Is there a complete gap above band 2 of a hexagonal lattice with space group P3̄1c?

An atom in the infinite continuum has H = −∇² + V with

V = −1.5 [sin x − sin y − sin(x − y)] sin z − 0.5 [cos(2x − y + 2z) + cos(x − 2y − 2z) + cos(x + y − 2z)].

The coordinates are the phases bᵢ·r of the cell's reciprocal basis, so ∇² = ∂x² + ∂x∂y + ∂y² + 0.5∂z², with energies in units of ħ²b₁²/2m. Reciprocal vectors G = (h, j, l) have integer entries, and |G|² = h² + hj + j² + 0.5l². Bound Δ = min E₃(k) − max E₂(k), over the whole Brillouin zone of the primitive cell. Γ is the point k = 0.

Bounds are rounded outwards (lower ones down, upper ones up), and squared distances are rounded up. Percentages and bounds on Δ come from the printed numbers, unless marked “before rounding” or “by slope”.

Term by term V ≥ −(1.5×3 + 0.5×3) = −6, and subdividing the cell proves V ≥ v = −2.77. Treated as separate oscillators (uncertified), the wells give no gap above band 2, to the digits shown.

well at (in units of π) | per primitive cell | V | curvatures κ | quanta √(2κ) | lowest level
(2/3, 4/3, 0.23) | 4 | −2.77 | 1.62, 1.62, 1.73 | 1.80, 1.80, 1.86 | −0.04
(0.38, 1, 0.38) | 12 | −2.56 | 0.411, 1.03, 2.19 | 0.907, 1.44, 2.09 | −0.34
(0, 0, 0) | 2 | −1.50 | 2.25, 2.25, 3.00 | 2.12, 2.12, 2.45 | 1.85

Symmetry and time reversal leave 1/12 of the zone, a polyhedron with corners A = (0, 0, 1/2), A′ = (0, 0, −1/2), L = (1/2, 0, 1/2), L′ = (1/2, 0, −1/2), H = (1/3, 1/3, 1/2) and H′ = (1/3, 1/3, −1/2), where |k|² ≤ 11/24. Plane waves up to a cutoff give upper bounds. On the rest H(k) ≥ d(G) = (|G| − |k|max)² − 2.77. If every d exceeds 0.2, subtracting Σ V|G⟩⟨G|V/(d − 0.2) over them (Schur) gives a lower matrix, whose levels below 0.2 are lower bounds at every k. Where a coarse search puts the edges, the two matrices give:

G² up to | waves | least d | E₂ at Γ | E₃ at K = (1/3, 1/3, 0)
2 | 23 | (√3 − 0.677)² − 2.77 ≈ −1.7 | ≤ −0.772, no lower bound | ≤ 0.256, no lower bound
4.5 | 73 | (√5 − 0.677)² − 2.77 ≈ −0.3 | ≤ −0.991, no lower bound | ≤ −0.004, no lower bound
7.5 | 157 | (√8 − 0.677)² − 2.77 ≈ 1.9 | [−1.019, −0.997] | [−0.095, −0.062]
11.5 | 273 | (√12 − 0.677)² − 2.77 ≈ 5.0 | [−1.0047, −1.0025] | [−0.0747, −0.0719]
16 | 443 | (√16.5 − 0.677)² − 2.77 ≈ 8.7 | [−1.00357, −1.00337] | [−0.07375, −0.07297]

With 443 waves, the symmetry points and corners show that Δ ≤ −0.072 + 1.004 = 0.932:

k | levels for V = 0 | lower bands, roughly | E₂ | E₃
Γ | 0, 1/2 (×2) | −1.07 | [−1.004, −1.003] | [−0.036, −0.035]
A | 1/8 (×2), 9/8 (×14) | −1.04 | [−1.040, −1.039] | [0.079, 0.080]
M = (1/2, 0, 0) | 1/4 (×2), 3/4 (×6) | −1.04 | [−1.018, −1.017] | [−0.049, −0.047]
K = (1/3, 1/3, 0) | 1/3 (×3) | −1.03 | [−1.027, −1.026] | [−0.074, −0.072]
L | 3/8 (×4) | −1.03 | [−1.028, −1.027] | [−0.029, −0.027]
H | 11/24 (×6) | −1.03 | [−1.027, −1.025] | [0.009, 0.010]

In between, use that H(k) − |k|² is affine in k. Cut the domain into eight cells and freeze the two lowest states of each centre. Their top Ritz value is at least E₂ and convex in k, so the corners prove E₂ ≤ −0.798:

corners (worst 6 cells) | top Ritz value there
(1/6, 1/6, 0), L, L′, H′ | −0.961, −0.798, −0.934, −0.915
(1/6, 1/6, 0), L, H, H′ | −0.962, −0.910, −0.935, −0.808
A, A′, (1/4, 0, 0), (1/6, 1/6, 0) | −0.860, −0.860, −0.989, −0.979
(1/4, 0, 0), L, L′, (1/6, 1/6, 0) | −0.988, −0.874, −0.874, −0.979
(1/6, 1/6, 0), A′, L′, H′ | −0.926, −0.913, −0.967, −0.940
A, L, H, (1/6, 1/6, 0) | −0.913, −0.967, −0.940, −0.926

For E₃, cut the domain afresh, and in each cell add to the lower matrix a large multiple of the projector on the centre's two lowest states. That has rank two, so the least eigenvalue μ is still at most E₃. For any point c, μ − |k − c|² is concave in k, so its least value at the corners bounds the whole cell. With rounded entries this gives E₃ ≥ −0.259:

corners (worst 6 cells) | μ there | c | squared distance to c | least difference
(1/6, 1/6, 0), L, L′, H′ | −0.023, −0.145, −0.077, −0.074 | (0.43, 0.15, 0.06) | 0.068, 0.114, 0.174, 0.183 | −0.259
(1/6, 1/6, 0), L, H, H′ | −0.023, −0.081, −0.055, −0.129 | (0.41, 0.18, −0.04) | 0.064, 0.171, 0.164, 0.124 | −0.253
(1/4, 0, 0), L, L′, (1/6, 1/6, 0) | −0.001, −0.127, −0.127, −0.006 | (0.5, 0, 0) | 0.063, 0.125, 0.125, 0.084 | −0.252
A, A′, (1/4, 0, 0), (1/6, 1/6, 0) | −0.081, −0.081, −0.001, −0.009 | (0, 0, 0) | 0.125, 0.125, 0.063, 0.084 | −0.206
A, L, (1/4, 0, 0), (1/6, 1/6, 0) | 0.013, −0.122, −0.037, −0.032 | (0.37, 0.03, 0.4) | 0.154, 0.019, 0.099, 0.113 | −0.145
(1/4, 0, 0), A′, L′, (1/6, 1/6, 0) | −0.038, 0.013, −0.122, −0.031 | (0.37, 0.03, −0.4) | 0.099, 0.154, 0.019, 0.113 | −0.144

Conversely, E₂ ≥ −1.00357 at Γ and E₃ ≤ −0.07297 at K = (1/3, 1/3, 0), so Δ ≤ 0.93060. The slack is the distance to that, as a share of its size. Now bisect the worst cell repeatedly, each half keeping its parent's bound if that is better. Here the corner values and distances aren't rounded. For comparison, the last column uses only that √(E + 2.77) has slope at most 1 in k, with at least as many cells.

cells | max E₂ ≤ | min E₃ ≥ | Δ ≥ | slack | time | Δ ≥, by slope
3 + 3 | −0.620 | −0.411 | 0.209 | 78% | 0.5 s | −2.517
8 + 8 | −0.798 | −0.258 | 0.540 | 42% | 1.7 s | −1.769
40 + 40 | −0.948 | −0.097 | 0.851 | 8.6% | 11 s | −0.526
200 + 200 | −0.993 | −0.074 | 0.919 | 1.2% | 53 s | 0.160
800 + 200 | −1.0027 | −0.0739 | 0.9288 | 0.19% | 78 s | 0.477

So 0.9288 ≤ Δ ≤ 0.93060, and the gap is complete. Before rounding, the cutoff's uncertainty in the two levels behind the upper bound makes up 56% of this interval. Discarding the cells whose bounds rule them out puts the minimum within 0.077 of K = (1/3, 1/3, 0), up to symmetry.

The same proof at other depths gives:

V scaled by | max E₂ | min E₃ | Δ
0.25 | [0.311, 0.339] | [0.313, 0.314] | [−0.026, 0.003]
0.5 | [−0.071, −0.061] | [0.247, 0.250] | [0.308, 0.321]
0.75 | [−0.521, −0.511] | [0.123, 0.127] | [0.634, 0.648]
1 | [−1.00357, −1.0027] | [−0.0739, −0.07297] | [0.9288, 0.93060]